Closing an energy window from both sides: 10 electrons in 8 orbitals of the anion C[CH-]N=O with its N–O bond stretched to 2.80 Å

The anion C₂H₄NO⁻ (SMILES C[CH-]N=O, with its heavy atoms numbered from the left), with its N–O bond stretched from 1.32 to 2.80 Å. Its heavy atoms lie in the xy plane. Bond lengths in Å: C1–C2 1.51; C2–N 1.28. We keep 10 electrons in 8 localized RHF/6-31G orbitals, and freeze the other 22. Filled in the mean field: 1 = σ(C1–C2), 2 = sp(N), 3 = pz(O), 4 = πz(C2–N), 5 = p(N). Empty: 6 = p(O), 7 = πz*(C2–N), 8 = σ*(C1–C2).

H = Σ h_pq E_pq + ½ Σ (pq|rs)(E_pq E_rs − δ_qr E_ps), where E_pq = a_p†a_q + b_p†b_q, and a and b annihilate up and down electrons. Our bounds are for this finite model, defined by these rounded integrals, with h_pq = h_qp, (pq|rs) = (qp|rs) = (rs|pq) and all others zero. Repulsion integrals under 10 were replaced by their mean field. All energies are in millihartree.
h11 = −3242, h22 = −3814, h33 = −2581, h44 = −3297, h55 = −3456, h66 = −2745, h77 = −3257, h88 = −2385, h12 = 17, h15 = 140, h16 = 21, h18 = 308, h25 = 36, h26 = 120, h28 = 16, h34 = −3, h47 = 355, h56 = −270, h58 = 91, h68 = 35
(11|11) = 687, (11|22) = 236, (11|33) = 144, (11|44) = 376, (11|55) = 268, (11|66) = 162, (11|77) = 374, (11|88) = 624, (22|22) = 731, (22|33) = 201, (22|44) = 419, (22|55) = 553, (22|66) = 259, (22|77) = 514, (22|88) = 264, (33|33) = 791, (33|44) = 160, (33|55) = 227, (33|66) = 665, (33|77) = 166, (33|88) = 143, (44|44) = 471, (44|55) = 409, (44|66) = 196, (44|77) = 493, (44|88) = 392, (55|55) = 542, (55|66) = 282, (55|77) = 467, (55|88) = 291, (66|66) = 697, (66|77) = 212, (66|88) = 165, (77|77) = 555, (77|88) = 397, (88|88) = 617
(14|14) = 21, (17|17) = 19, (18|18) = 149, (24|24) = 36, (25|25) = 84, (26|26) = 17, (27|27) = 68, (36|36) = 36, (45|45) = 14, (47|47) = 152, (48|48) = 15, (56|56) = 75, (57|57) = 17, (58|58) = 19, (78|78) = 19
(11|16) = 23, (11|26) = −10, (11|28) = 13, (11|47) = 104, (11|56) = 36, (11|58) = 45, (11|68) = 12, (22|15) = −10, (22|18) = −38, (22|25) = 19, (22|26) = −54, (22|28) = −21, (22|47) = −168, (22|56) = 111, (22|58) = −66, (22|68) = −23, (33|16) = −22, (33|25) = −33, (33|26) = 33, (33|47) = −21, (33|56) = −132, (44|15) = −17, (44|18) = −81, (44|26) = −25, (44|56) = 77, (55|15) = −14, (55|18) = −42, (55|25) = 11, (55|26) = −31, (55|28) = −11, (55|47) = −114, (55|56) = 98, (55|58) = −51, (55|68) = −20, (66|16) = −23, (66|25) = −36, (66|26) = 28, (66|47) = −36, (66|56) = −121, (66|58) = −16, (77|15) = −17, (77|18) = −85, (77|25) = 13, (77|26) = −35, (77|47) = −49, (77|56) = 95, (77|58) = −24, (77|68) = −14, (88|16) = 20, (88|18) = −21, (88|26) = −12, (88|47) = 97, (88|56) = 44, (88|58) = 40, (88|68) = 10
(14|17) = 19, (14|48) = −15, (14|78) = −17, (15|18) = 19, (17|48) = −15, (17|78) = −17, (18|47) = −36, (18|56) = −11, (24|27) = −48, (25|26) = 22, (25|28) = −21, (26|47) = 16, (26|56) = −23, (35|36) = −10, (45|57) = −14, (47|56) = −32, (47|58) = 39, (47|68) = 11, (48|78) = 15, (56|58) = −14

We want a narrow window on the energy E of the lowest singlet. Is the lower bound or the trial state more at fault? The variational 2-RDM (two-electron reduced density matrix) lower bound, or bootstrap, is a semidefinite program. Its unknowns are the one- and two-body moments (expectation values), and it minimizes ⟨H⟩ under conditions that the true state meets. The moments that it finds, the minimizer, need not be those of any state. They can be taken real, and averaged over spin rotations and the changes of orbitals' signs that leave H unchanged. We start with the sum rules ⟨N⟩ = 10, ⟨E_pq N⟩ = 10⟨E_pq⟩ and ⟨S²⟩ = 0, and with ⟨O†O⟩ ≥ 0 for every O that removes two electrons (the P condition), adds two (Q) or moves one (G). At each step we try further conditions, going on to larger ones, up to a limit, if none gains much. We shortlist them by their results, and from that list keep the cheapest that gains at least half as much as the best. We then try some larger trial states, and take the smallest that would gain more than that condition did. As if full CI were out of reach, we allow at most 999 coefficients.

For orbital 1, say, α1 = a1†a1, β1 = b1†b1, α1′ = 1 − α1, n1 = E11, m1 = 2 − n1, q1 = n1 − 1, S1 is its spin, and z1, s1 and d1 project on zero, single and double occupation. A configuration lists the number of electrons in each orbital. The upper bound comes from a cheap configuration-interaction (CI) trial state, here CI in the configurations 22222000, 22202020, 22022200, 02222002, 22211110, 22220200 and 22211011, at −17958.707. Its main configurations, with their weights rounded down, are 22222000 88.1%, 22022200 7.3%, 22202020 2.9%, 02222002 0.51%, 22220200 0.41%, 22211110 0.34%. We start from the minimizer's likeliest configuration, and add others, now and later, in order of their gains in perturbation theory. Numbers are computed in floating point unless they are called proved. Proved bounds are rounded outwards. Unproved energies and gains can be off by 1 in their last digit, as we round them so that they add up. Working uses the printed numbers, an expectation value given without working uses the unrounded moments, and a 0 may be a small number rounded.

Step 1. P, Q and G give −18040.222, which leaves a gap of 81.515. We show a few of the moments, rounded, in units of 10⁻⁴. We mostly pick ones that differ a lot from the trial state's, or that a test below depends on.
moment | meaning | trial state | minimizer
m5 | holes in p(N) | 141 | 4849
q6 | excess electrons in p(O) | −8412 | −1014
s6 | p(O) singly occupied | 34 | 3012
m3m5 | holes in pz(O) times holes in p(N) | 0 | 3287
m3q6 | holes in pz(O) times excess electrons in p(O) | 1470 | 4172
E65 | an electron from p(N) to p(O) | 0 | −1584
E65m5 | an electron from p(N) to p(O), times holes in p(N) | 0 | 1705
Against the trial state, the minimizer changes the terms of H that move no electrons by +99.64. Among the others, it saves most on moving an electron from p(N) to p(O) (−100.09).

Erdahl's T1 condition is ⟨O†O + OO†⟩ ≥ 0 for any sum O of products of three annihilators. The three-body terms cancel. T2 is like T1, but for products of a creator followed by two annihilators. The negative eigenvalues of the whole T1 matrix, over spin orbitals, add up to −3842 in those units, with most weight on products of the orbitals 457 (19%), 158 (11%), 557 (9%) and 168 (9%). Those of T2 add up to −22572, led by 5†36 (8%), 3†47 (6%), 6†47 (4%) and 4†46 (4%).

To find the numbered tests, we scan thousands of simple inequalities at the minimizer, and pick a few that it breaks, favouring short ones with a large estimated gain.

(1) X = m3 − q6, or 3 less the electrons in pz(O) and p(O), takes integer values, so X² ≥ X.
⟨X⟩ = ⟨m3 − q6⟩ = 5446 − (−1014) = 6460
⟨X²⟩ = ⟨1 + m3 + 2 z3 − s6 − 2 m3q6⟩ = 10000 + 5446 + 2(937) − 3012 − 2(4172) = 5964
⟨½X(X − 1)⟩ = ½(5964) − ½(6460) = −248, which is impossible. The trial state gives 42.

(2) This tests the amplitude for moving an electron from p(N) to p(O) with the T2 operators u = b5†a3a6, v = b5†a3a5 and w = b6†a3a6, writing (u,v) for ⟨u†v + vu†⟩.
(u,u) = ⟨α3β5′α6 + α3′β5α6′⟩ = ⟨α3′ − α3′β5′ − α3′α6 + β5′α6⟩ = 2723 − 1249 − 2421 + 1144 = 197
(v,v) = ⟨α3α5β5′ + α3′α5′β5⟩ = ⟨β5′ + α3′α5′ − α3′β5′ − α5′β5′⟩ = 2424 + 395 − 1249 − 636 = 934
(w,w) = ⟨α3α6β6′ + α3′α6′β6⟩ = ⟨α6 − α3′α6 + α3′β6 − α6β6⟩ = 4493 − 2421 + 2388 − 2987 = 1473
(u,v) = ⟨−a6†a5α3′ + a6†a5β5′⟩ = −(−60) + 853 = 913
(u,w) = ⟨b6†b5α3′ − b6†b5α6⟩ = −467 − 578 = −1045
(v,w) = ⟨−a5†b6†b5a6⟩ = −1211
For O = 4u − 2v + w, (O,O) = 16(197) + 4(934) + 1473 − 16(913) + 8(−1045) − 4(−1211) = −9763, which is impossible. The trial state gives 872.

Braces limit O to some orbitals. Three sets in braces give the orbitals for each of O's three factors. Doublet or quartet limits O to that spin. We can ask that a few orbitals have a positive reduced density matrix, with only the electron numbers and spins that the other orbitals can complete. Its higher moments are new unknowns, shared with any other condition on those orbitals.
A condition's cost is its number of Lagrange multipliers: one for an equation or inequality, and r(r + 1)/2 for each spin block with r rows, which makes 6304 for P, Q and G. Its least eigenvalue is that of its matrix at the current minimizer, in the moments' units, with a row for each distinct product of operators. Its gain is the rise in the bound when we add it and solve again. A density matrix has a row for each allowed state. Higher moments are chosen to make the least eigenvalue as large as possible, even where kept conditions share them.
To search for good orbitals for a type of condition, we estimate the gains of many choices, solve with up to three of the most promising, and list the best. Other candidates may just take the orbitals of a numbered test. In all we solve with 10 conditions, and list 6.
condition | cost | least eigenvalue | gain
(1) for every choice of orbitals | 28 | – | 0.911
quartet T2 on {5,6}†{1,5,6}{3,5,6} | 78 | −517 | 9.651
density matrix of {3,5,6} | 105 | −32 | 41.407
doublet T2 on {4,7}†{1,8}{1,5,8} | 136 | −62 | 1.546
T2 on {3,5,6} | 423 | −511 | 9.452
doublet T1 on {5,7}{6,7,8}{1,4,5,6,7} | 741 | −385 | 7.986
We keep the density matrix of {3,5,6}, and the gap falls to 40.108.

We can also lower the upper bound. The trial state has 9 coefficients, one for each spin-adapted configuration, and we try some with more.
trial state | coefficients | fall in energy
the same CI with 20222020, 22002220, 12212011, 22221100, 02022202, 21221200, 22210210 and 21212110 added | 19 | 13.186
CI with a fixed number of electrons in each group of orbitals (2 in {1,8}, 2 in {2}, 2 in {3,6}, 2 in {4,7}, 2 in {5}) | 37 | −1.691
multireference CISD (up to two electrons moved from 22222000, 22022200 or 22202020) | 317 | 20.276
CISDT (up to three electrons moved from 22222000) | 466 | 16.589
The condition gained more, so the trial state stays.

Step 2. The unit is now 10⁻³.
moment | meaning | trial state | minimizer
m5 | holes in p(N) | 14 | 171
q6 | excess electrons in p(O) | −841 | −570
m1n7 | holes in σ(C1–C2) times electrons in πz*(C2–N) | 0 | 34
m4n7 | holes in πz(C2–N) times electrons in πz*(C2–N) | 123 | 185
E65 | an electron from p(N) to p(O) | 0 | −269

The negative eigenvalues of T1 add up to −286, led by 178 (11%), 457 (9%), 567 (6%) and 477 (6%). Those of T2 add up to −1991, led by 6†47 (4%), 3†57 (2%), 6†57 (2%) and 4†46 (2%).

(3) This tests the amplitude for moving two electrons from πz(C2–N) and p(N) to πz*(C2–N) and σ*(C1–C2) with the T1 operators u = a1b7a8, v = a4a8b8 and w = a1b4a5.
(u,u) = ⟨α1β7α8 + α1′β7′α8′⟩ = ⟨α1′ − α1′β7 − α1′α8 + β7α8⟩ = 14 − 9 − 12 + 6 = −1, which is already impossible
(v,v) = ⟨α4α8β8 + α4′α8′β8′⟩ = ⟨α4′ − α4′α8 − α4′β8 + α8β8⟩ = 51 − 4 − 5 + 11 = 53
(w,w) = ⟨α1β4α5 + α1′β4′α5′⟩ = ⟨1 − α1′ − β4′ − α5′ + α1′β4′ + α1′α5′ + β4′α5′⟩ = 1000 − 14 − 51 − 85 + 6 + 8 + 17 = 881
(u,v) = ⟨−a4†b8†b7a1⟩ = −8
(u,w) = ⟨a8†b7†b4a5⟩ = −39
(v,w) = 0
For O = 20u + 3v + w, (O,O) = 400(−1) + 9(53) + 881 + 120(−8) + 40(−39) + 6(0) = −1562, which is impossible. The trial state gives 614.

(4) X = α3′ + β7 − β4′ takes integer values, so X(X − 1) ≥ 0.
⟨½X(X − 1)⟩ = ⟨β4′ − α3′β4′ + α3′β7 − β4′β7⟩ = 51 − 7 + 1 − 51 = −6, which is impossible. The trial state gives 0.

T2′ extends T2 by letting each of its two squares add its own single annihilators, on any of the same orbitals, to O.
We solve with 27 conditions, and list 9. From a long list like this one we also drop some at random, but never the best of all.
condition | cost | least eigenvalue | gain
(4) alone | 1 | – | 0.121
(3) with any coefficients | 6 | −4.3 | 0.467
quartet T2 on {5,6}†{1,5,6}{3,5,6} | 78 | 0.92 | 0.000
doublet T2 on {1,5,8}†{4,7}{7,8} | 231 | −6.3 | 0.555
T2 on {4,5,7} | 423 | −7.3 | 0.318
T1 on {1,4,5,7,8} | 875 | −8.2 | 3.438
T1 on {4,7}{1,2,7,8}{1,2,4,5,6,8} | 2229 | −10 | 4.305
T1 on {1,4,5,6,7,8} | 2695 | −13 | 4.795
T2′ on {1,4,5,6,8}†{1,4,5}{5,7,8} | 5573 | −13 | 3.433
The last addition has cut the gain of quartet T2 on {5,6}†{1,5,6}{3,5,6} from 9.651 to 0.000. We keep T1 on {1,4,5,7,8}, and the gap falls to 36.670.

trial state | coefficients | fall in energy
the same CI with 20222020, 22002220, 12212011 and 22221100 added | 14 | 9.477
CI with no singly occupied orbital (DOCI) | 56 | 4.140
multireference CISD (up to two electrons moved from 22222000, 22022200 or 22202020) | 317 | 20.276
CISDTQ (up to four electrons moved from 22222000) | 901 | 23.283
We move to the same CI with 20222020, 22002220, 12212011 and 22221100 added, at −17968.184, and the gap falls to 27.193.

Step 3. The unit is now 10⁻⁴.
moment | meaning | trial state | minimizer
m5 | holes in p(N) | 357 | 1624
s6 | p(O) singly occupied | 162 | 1225
z4 | πz(C2–N) empty | 305 | 369
m4n7 | holes in πz(C2–N) times electrons in πz*(C2–N) | 1302 | 1796
E65 | an electron from p(N) to p(O) | −1241 | −2657
Against the trial state, the minimizer changes the terms of H that move no electrons by +62.51. Among the others, it saves most on moving an electron from p(N) to p(O) (−26.78).

The negative eigenvalues of T1 add up to −2063, led by 158 (9%), 366 (8%), 477 (7%) and 168 (7%). Those of T2 add up to −15547, led by 6†47 (4%), 4†56 (3%), 3†57 (2%) and 4†46 (2%).

(5) X = n7 − m4, the electrons in πz(C2–N) and πz*(C2–N) less 2, takes integer values, so X² ≥ X.
⟨X⟩ = ⟨n7 − m4⟩ = 1329 − 970 = 359
⟨X²⟩ = ⟨m4 + n7 + 2 z4 + 2 d7 − 2 m4n7⟩ = 970 + 1329 + 2(369) + 2(436) − 2(1796) = 317
⟨½X(X − 1)⟩ = ½(317) − ½(359) = −21, which is impossible. The trial state gives 20.8. Mixing in 21/41.8 ≈ 50% of the trial state would repair it, so alone it can close at most that much of the gap.

(6) This tests the amplitude for moving a pair from sp(N) to πz*(C2–N) with the T1 operators u = a4a7b7, v = a4b4a7 and w = a2b2a4.
(u,u) = ⟨α4α7β7 + α4′α7′β7′⟩ = ⟨α4′ − α4′α7 − α4′β7 + α7β7⟩ = 485 − 482 − 417 + 436 = 22
(v,v) = ⟨α4β4α7 + α4′β4′α7′⟩ = ⟨α7 + α4′β4′ − α4′α7 − β4′α7⟩ = 664 + 369 − 482 − 417 = 134
(w,w) = ⟨α2β2α4 + α2′β2′α4′⟩ = ⟨1 − α2′ − β2′ − α4′ + α2′β2′ + α2′α4′ + β2′α4′⟩ = 10000 − 110 − 110 − 485 + 70 + 32 + 27 = 9424
(u,v) = ⟨b7†b4α4′ − b7†b4α7⟩ = 95 − 66 = 29
(u,w) = ⟨a7†b7†b2a2⟩ = −742
(v,w) = ⟨−a7†b4†b2a2⟩ = 25
For O = 15u − 3v + w, (O,O) = 225(22) + 9(134) + 9424 − 90(29) + 30(−742) − 6(25) = −9440, which is impossible. The trial state gives 1926.

We solve with 18 conditions, and list 9.
condition | cost | least eigenvalue | gain
(5) alone | 1 | – | 0.058
(6) with any coefficients | 6 | −41 | 0.373
(5) for every choice of orbitals | 28 | – | 0.058
density matrix of {2,4,7} | 105 | −3.5 | 0.748
density matrix of {2,3,5,6} | 902 | −2.1 | 3.493
T1 on {1,4,5,6,7,8} | 2695 | −72 | 1.357
doublet T1 | 14196 | −142 | 3.266
all of T1 | 15792 | −142 | 3.505
quartet T2 | 25200 | −195 | 5.216
We keep the density matrix of {2,3,5,6}, and the gap falls to 23.700.

trial state | coefficients | fall in energy
the same CI with 21221200 and 02022202 added | 16 | 2.475
the same CI with 21221200, 02022202, 22210210, 22200220, 12221101, 22212010, 21212110 and 22201120 added | 24 | 7.079
CISD (up to two electrons moved from 22222000) | 136 | 3.088
multireference CISD (up to two electrons moved from 22222000 or 22022200) | 228 | 7.957
We move to the same CI with 21221200, 02022202, 22210210, 22200220, 12221101, 22212010, 21212110 and 22201120 added, at −17975.263, and the gap falls to 16.621.

Step 4. The unit is now 10⁻³.
moment | meaning | trial state | minimizer
q6 | excess electrons in p(O) | −742 | −618
s6 | p(O) singly occupied | 41 | 100
m4n7 | holes in πz(C2–N) times electrons in πz*(C2–N) | 147 | 174
E65 | an electron from p(N) to p(O) | −201 | −257
E72² | a pair from sp(N) to πz*(C2–N) | −76 | −123

The negative eigenvalues of T1 add up to −198, led by 158 (8%), 168 (8%), 366 (7%) and 567 (6%). Those of T2 add up to −1377, led by 6†47 (4%), 4†56 (3%), 3†57 (3%) and 6†57 (2%).

(7) This tests the amplitude for moving a pair from sp(N) to πz*(C2–N) with the T1 operators u = a4a7b7, v = a2b2a4 and w = a4a5b6.
(u,u) = ⟨α4α7β7 + α4′α7′β7′⟩ = ⟨α4′ − α4′α7 − α4′β7 + α7β7⟩ = 48 − 47 − 40 + 41 = 2
(v,v) = ⟨α2β2α4 + α2′β2′α4′⟩ = ⟨1 − α2′ − β2′ − α4′ + α2′β2′ + α2′α4′ + β2′α4′⟩ = 1000 − 7 − 7 − 48 + 5 + 1 + 2 = 946
(w,w) = ⟨α4α5β6 + α4′α5′β6′⟩ = ⟨β6 + α4′α5′ − α4′β6 − α5′β6⟩ = 191 + 16 − 18 − 31 = 158
(u,v) = ⟨a7†b7†b2a2⟩ = −62
(u,w) = ⟨a7†b7†b6a5⟩ = 9
(v,w) = ⟨a5†b6†b2a2⟩ = −4
For O = 17u + v − w, (O,O) = 289(2) + 946 + 158 + 34(−62) − 34(9) − 2(−4) = −724, which is impossible. The trial state gives 288. So alone it can close at most 724/1012 ≈ 72% of the gap.

We solve with 8 conditions, and list 7.
condition | cost | least eigenvalue | gain
(7) alone | 1 | – | 0.178
(7) with any coefficients | 6 | −2.8 | 0.227
quartet T2 on {1,3,4,5,6}†{1,4,5,6,7,8}{3,4,5,6,7,8} | 5565 | −12 | 1.298
T2 on {1,4,5,6}†{1,4,5,7}{5,6,7,8} | 7706 | −12 | 1.263
T2 on {1,4,5,7,8} | 9150 | −5.1 | 1.455
doublet T2 on {1,3,4,5,6,7} | 23436 | −21 | 1.537
quartet T2 | 25200 | −17 | 3.705
We keep quartet T2, and the gap falls to 12.916.

trial state | coefficients | fall in energy
the same CI with 02202022 and 22220101 added | 26 | 0.931
the same CI with 02202022, 22220101, 02221102, 22011211, 20022220, 21222100, 12222100 and 12221200 added | 33 | 2.916
multireference CISD (up to two electrons moved from 22222000 or 22022200) | 228 | 0.878
CISDTQ (up to four electrons moved from 22222000) | 901 | 6.727
We move to CISDTQ (up to four electrons moved from 22222000), at −17981.990, and the gap falls to 6.189.

Step 5. The unit is now 10⁻⁴.
moment | meaning | trial state | minimizer
m3 | holes in pz(O) | 1966 | 2645
S3·S5 | spin correlation of pz(O) and p(N) | 0 | −167
S3·S6 | spin correlation of pz(O) and p(O) | 0 | −208
E65 | an electron from p(N) to p(O) | −2438 | −2593
E81² | a pair from σ(C1–C2) to σ*(C1–C2) | −1522 | −1643
Against the trial state, the minimizer changes the terms of H that move no electrons by +7.86. Among the others, it saves most on moving an electron from p(N) to p(O) (−2.52), then a pair from σ(C1–C2) to σ*(C1–C2) (−1.82), then two electrons from πz(C2–N) and p(N) to p(O) and πz*(C2–N) (−1.80).

The negative eigenvalues of T1 add up to −369, led by 567 (15%), 477 (14%), 158 (11%) and 168 (9%). Those of T2 add up to −1820, led by 5†56 (5%), 4†47 (5%), 7†47 (5%) and 4†56 (4%).

condition | cost | least eigenvalue | gain
doublet T1 on {1,2,4,5,6,7,8} | 6328 | −42 | 0.863
T2 on {1,3,5,6,8} | 9150 | −27 | 0.345
doublet T2 on {1,3,4,5,6,7} | 23436 | −51 | 0.208
T2 on {1,4,5,6,7,8} | 27531 | −79 | 1.163
T2′ on {1,4,5,6,7,8} | 30201 | −131 | 2.596
We keep T2′ on {1,4,5,6,7,8}, and the gap falls to 3.593.

trial state | coefficients | fall in energy
the same CI with 02002222, 02201122 and 22001221 added | 904 | 0.138
the same CI with 02002222, 02201122, 22001221, 02200222, 02210212, 00022222, 22000222 and 12011212 added | 910 | 0.187
The condition gained more, so the trial state stays.

We stop here, as the conditions' gains have become small next to their total so far.

These five additions cost 57283. Leaving out each addition in turn would lose 0.000, 0.012, 2.061, 0.815 and 2.596. So the density matrix of {3,5,6} could now be dropped. For comparison, with the last trial state, P, Q and G would leave 43.733 with all of T1 at a cost of 15792, or 25.340 with all of T2′ at a cost of 164856.

For the conditions that we kept, the Lagrange multipliers write H as a constant plus terms with nonnegative expectation values (a sum-of-squares certificate, too long to print). Rounding them and the trial state, checking in exact arithmetic and rounding the result outwards proves −17985.583 ≤ E ≤ −17981.990.
Evaluating the certificate in the trial state shows where the remaining gap is, rounded so as to add up: 0.119 in P, 0.266 in Q, 1.277 in G, 0.005 in the density matrix of {3,5,6}, 0.021 in T1 on {1,4,5,7,8}, 0.289 in the density matrix of {2,3,5,6}, 0.759 in quartet T2 and 0.857 in T2′ on {1,4,5,6,7,8}. Full CI, which is affordable here, gives −17982.200, so 0.210 of the gap is the trial state's own error.